Sturm sequences for a spin 4 with anisotropy in a tilted field

A spin 4 has H = D(Sᶻ)² + bSᶻ − 2hSˣ. Enclose the two lowest levels E₀ and E₁ for
  (a) D = 1, b = 4, h = 1
  (b) D = 3, b = −6, h = 1
  (c) D = 1, b = 8, h = 3

Bounds are rounded outwards (lower ones down, upper ones up), and square roots are rounded up. Percentages come from the rounded numbers as printed, and are rounded up.

(a) In the states with Sᶻ = k − 4, for k = 0 to 8, H is tridiagonal, and the squared element from k to k + 1 is cₖ = h²(k + 1)(8 − k). The diagonal is d = (0, −3, −4, −3, 0, 5, 12, 21, 32), and c = (8, 14, 18, 20, 20, 18, 14, 8). With √c ≤ (2.9, 3.8, 4.3, 4.5, 4.5, 4.3, 3.8, 2.9), Gershgorin gives E₀ ≥ −12.1. Gaussian elimination writes H − E as a sum of squares, weighted by the pivots q₀ = d₀ − E and qₖ₊₁ = dₖ₊₁ − E − cₖ/qₖ. By Sylvester's law of inertia, as many are negative as there are levels below E. They are exact fractions, shown rounded:
E | pivots (rounded) | levels below E
−10.1 | 10.10, 6.31, 3.88, 2.46, 1.97, 4.97, 18.48, 30.34, 41.84 | 0
−10 | 10.00, 6.20, 3.74, 2.19, 0.87, −8.09, 24.22, 30.42, 41.74 | 1
−5.9 | 5.90, 1.54, −7.17, 5.41, 2.20, 1.83, 8.04, 25.16, 37.58 | 1
−5.8 | 5.80, 1.42, −8.05, 5.03, 1.83, −0.14, 143.70, 26.70, 37.50 | 2
So −10.1 < E₀ < −10 and −5.9 < E₁ < −5.8. E₁ − E₀ is 4.2 to within 2.4%.

(b) The diagonal is d = (72, 45, 24, 9, 0, −3, 0, 9, 24), and c = (8, 14, 18, 20, 20, 18, 14, 8). With √c ≤ (2.9, 3.8, 4.3, 4.5, 4.5, 4.3, 3.8, 2.9), Gershgorin gives E₀ ≥ −11.8.
E | pivots (rounded) | levels below E
−8.3 | 80.30, 53.20, 32.04, 16.74, 7.11, 2.49, 1.06, 4.05, 30.33 | 0
−8.2 | 80.20, 53.10, 31.94, 16.64, 7.00, 2.34, 0.51, −10.03, 33.00 | 1
−1.7 | 73.70, 46.59, 25.40, 9.99, −0.30, 64.98, 1.42, 0.86, 16.42 | 1
−1.6 | 73.60, 46.49, 25.30, 9.89, −0.42, 45.93, 1.21, −0.99, 33.69 | 2
So −8.3 < E₀ < −8.2 and −1.7 < E₁ < −1.6. E₁ − E₀ is 6.6 to within 1.6%.

(c) The diagonal is d = (−16, −15, −12, −7, 0, 9, 20, 33, 48), and c = (72, 126, 162, 180, 180, 162, 126, 72). With √c ≤ (8.5, 11.3, 12.8, 13.5, 13.5, 12.8, 11.3, 8.5), Gershgorin gives E₀ ≥ −36.1.
E | pivots (rounded) | levels below E
−31.6 | 15.60, 11.98, 9.09, 6.77, 5.02, 4.73, 17.32, 57.33, 78.34 | 0
−31.5 | 15.50, 11.85, 8.87, 6.24, 2.65, −27.43, 57.41, 62.31, 78.34 | 1
−22.4 | 6.40, −3.85, 43.13, 11.64, 6.94, 5.47, 12.77, 45.53, 68.82 | 1
−22.3 | 6.30, −4.13, 40.82, 11.33, 6.41, 3.24, −7.71, 71.65, 69.30 | 2
So −31.6 < E₀ < −31.5 and −22.4 < E₁ < −22.3. E₁ − E₀ is 9.2 to within 1.1%.